Contact forces on a line: energy bounds for AAB, AAC and AABC with masses 1 : 4 : 3

Particles on a continuous line, at zero total momentum, have H = Σpᵢ²/2mᵢ − Σgᵢⱼ δ(xᵢ − xⱼ), with ħ = 1, masses m_A = 1, m_B = 4 and m_C = 3, and couplings g_AA = 1, g_AB = 3, g_AC = 1 and g_BC = 2. Like particles are bosons. Bound the bottom E of the spectrum of AAB, AAC and AABC, and test its stability.

Bounds given as decimals are rounded outwards (lower ones down, upper ones up), and decimal values of ε down. Percentages come from the printed numbers.

Pairs. If the kinetic energy is shared out as Σaᵢⱼpᵢⱼ², with pᵢⱼ conjugate to xᵢ − xⱼ, each attractive pair contributes at least −g²/4a. With μ the reduced mass, the naive a = 1/[2μ(N − 1)], for N particles, drops the pairs' overall motion, and Hall and Post's a = (mᵢ + mⱼ)/(2μΣm) does not. Their optimized version also mixes spectators' momenta into each pᵢⱼ (particles are numbered alphabetically). Percentages are gaps to the best upper bound, relative to its size.
For AAB, the attractive pairs AA and AB get a = (1/2, 5/16) and E ≥ −1/2 + 2 × (−36/5) = −149/10 (72%), or a = (1/3, 25/48) and E ≥ −3/4 + 2 × (−108/25) ≥ −9.390 (8.3%). With p₁₂ = (p₁ − p₂)/2 and p₁₃ = (p₁ − p₃)/2 − (1/3)p₂, the shares can be a = (0.23469, 0.55102), rounded down, and E ≥ −9.232 (6.4%).
For AAC, the attractive pairs AA and AC get a = (1/2, 1/3) and E ≥ −1/2 + 2 × (−3/4) = −2 (50%), or a = (2/5, 8/15) and E ≥ −5/8 + 2 × (−15/32) = −25/16 (17%). With p₁₂ = (p₁ − p₂)/2 and p₁₃ = (p₁ − p₃)/2 − (2/11)p₂, the shares can be a = (0.5541, 0.4795), rounded down, and E ≥ −1.494 (12%).
For AABC, the attractive pairs AA, AB, AC and BC get a = (1/3, 5/24, 2/9, 7/72) and E ≥ −3/4 + 2 × (−54/5) + 2 × (−9/8) − 72/7 = −1221/35 (115%), or a = (2/9, 25/72, 8/27, 49/216) and E ≥ −9/8 + 2 × (−162/25) + 2 × (−27/32) − 216/49 ≥ −20.19 (25%). With p₁₂ = (p₁ − p₂)/2, p₁₃ = (p₁ − p₃)/2 − (1/3)(p₂ + p₄), p₁₄ = (p₁ − p₄)/2 − (2/11)(p₂ + p₃) and p₃₄ = (p₃ − p₄)/2 + (1/5)(p₁ + p₂), the shares can be a = (0.2034, 0.4647, 0.1624, 0.2329), rounded down, and E ≥ −18.29 (13%).

Orderings. Cut space into the orderings of the particles, and split each contact's g into shares y and y′ for the two orderings that meet there. In one ordering, give the particles numbers u that step up by y from left to right. Completing the squares |∂ᵢΨ + 2mᵢuᵢΨ|², with Σmu shifted to 0, absorbs those shares and leaves the energy ε = −2[Σmu² − (Σmu)²/Σm], so E ≥ min ε. One choice is y = g/2. Another is Barta's, 2mᵢuᵢ = −∂ᵢ ln ψ for ψ = exp(−Σκᵢⱼ|xᵢ − xⱼ|) with κ = μg, and then ε is ψ's local energy. Mirror images are counted together.
For AAB, κ = 1/2 (AA) and 12/5 (AB).
ordering | ε for y = g/2 | 2mu from ψ | its ε
AAB | −101/12 | −29/10, −19/10, 24/5 | −8.890
ABA | −9 | −29/10, 0, 29/10 | −8.410
Halving is limited by ABA, where u = (0, 3/2, 3) and E ≥ −2[18 − 9²/6] = −9 (3.8%). Barta's choice is limited by AAB, and gives E ≥ −8.890 (2.5%).
For AAC, κ = 1/2 (AA) and 3/4 (AC).
ordering | ε for y = g/2 | 2mu from ψ | its ε
AAC | −8/5 | −5/4, −1/4, 3/2 | −19/16
ACA | −1 | −5/4, 0, 5/4 | −25/16
Halving is limited by AAC, where u = (0, 1/2, 1) and E ≥ −2[13/4 − (7/2)²/5] = −8/5 (20%). Barta's choice is limited by ACA, and gives E ≥ −25/16 (17%).
For AABC, κ = 1/2 (AA), 12/5 (AB), 3/4 (AC) and 24/7 (BC).
ordering | ε for y = g/2 | 2mu from ψ | its ε
AABC | −166/9 | −73/20, −53/20, 48/35, 69/14 | −14.46
AACB | −82/9 | −73/20, −53/20, −27/14, 288/35 | −19.26
ABAC | −25 | −73/20, −24/7, 43/20, 69/14 | −14.50
ABCA | −13 | −73/20, −24/7, 24/7, 73/20 | −16.76
ACAB | −169/9 | −73/20, −24/7, −23/20, 288/35 | −17.75
BAAC | −208/9 | −288/35, 23/20, 43/20, 69/14 | −15.49
Halving is limited by ABAC, where u = (0, 3/2, 3, 7/2) and E ≥ −2[219/4 − (39/2)²/9] = −25 (54%). Barta's choice is limited by AACB, and gives E ≥ −19.26 (19%).

Best shares. Maximizing min ε, with y + y′ ≥ g at each contact, is a convex problem, whose solution is rounded here. The last column compares its multipliers with the orderings' probabilities in the best one-term trial state shown below, each rounded so that they add up to 1. For AAB:
ordering | y | ε | probability
AAB | 0.5, 1.527 | −8.671 | 0.554 / 0.547
ABA | 1.473, 1.473 | −8.679 | 0.446 / 0.453
So E ≥ −8.679, and with six decimals in y, E ≥ −8.67432 (0.010%, 0.05 s).
For AAC:
ordering | y | ε | probability
AAC | 0.5, 0.422 | −1.334 | 0.589 / 0.625
ACA | 0.578, 0.578 | −1.337 | 0.411 / 0.375
So E ≥ −1.337, and with six decimals in y, E ≥ −1.3349 (0.27%, <0.01 s).
For AABC:
ordering | y | ε | probability
AABC | 0.5, 1.501, 0.813 | −16.23 | 0.199 / 0.209
AACB | 0.5, 0.964, 1.187 | −16.23 | 0.149 / 0.137
ABAC | 1.457, 1.499, −0.123 | −16.24 | 0.172 / 0.183
ABCA | 1.451, 1, 1.123 | −16.23 | 0.274 / 0.270
ACAB | 1.084, 0.036, 1.549 | −16.23 | 0.128 / 0.120
BAAC | 1.543, 0.5, −0.084 | −16.24 | 0.078 / 0.081
So E ≥ −16.24, and with six decimals in y, E ≥ −16.230 (0.23%, 0.03 s).

Upper bounds. The state exp(−Σ c × gap between neighbours) is continuous if each rate c depends only on the two groups that the gap separates, and an ordering then has weight Π1/c, as does its mirror image.
For AAB, ψ has c = 29/10 (A|AB) and 24/5 (B|AA), and the weighted mean of its unrounded ε gives E ≤ −8.672. A sum of six such terms gives −8.67344 (0.1 s).
For AAC, ψ has c = 5/4 (A|AC) and 3/2 (C|AA), and the weighted mean of its ε gives E ≤ −85/64. A sum of six such terms gives −1.3313 (0.06 s).
For AABC, ψ has c = 73/20 (A|ABC), 288/35 (B|AAC), 69/14 (C|AAB), 63/10 (AA|BC) and 991/140 (AB|AC), and the weighted mean of its unrounded ε gives E ≤ −16.14. Rates (3.6, 8.1, 5.3, 6.3, 7.2) give −16.180, and a sum of six such terms gives −16.192 (1.9 s).

Result. The same method bounds the fragments, whose energies are the break-up thresholds. For AAB, −8.67432 ≤ E ≤ −8.67344. The thresholds obey E(AB) ≥ −18/5 and E(AA) ≥ −1/4, so AAB is stable by at least 5.0. For AAC, −1.3349 ≤ E ≤ −1.3313. The thresholds obey E(AC) ≥ −3/8 and E(AA) ≥ −1/4, so AAC is stable by at least 0.95. For AABC, −16.230 ≤ E ≤ −16.192. The thresholds obey E(ABC) ≥ −8.926, E(AAB) ≥ −8.675, E(AC) + E(AB) ≥ −3.975 and E(BC) + E(AA) ≥ −3.679, and the rest are no lower than the last, so AABC is stable by at least 7.2.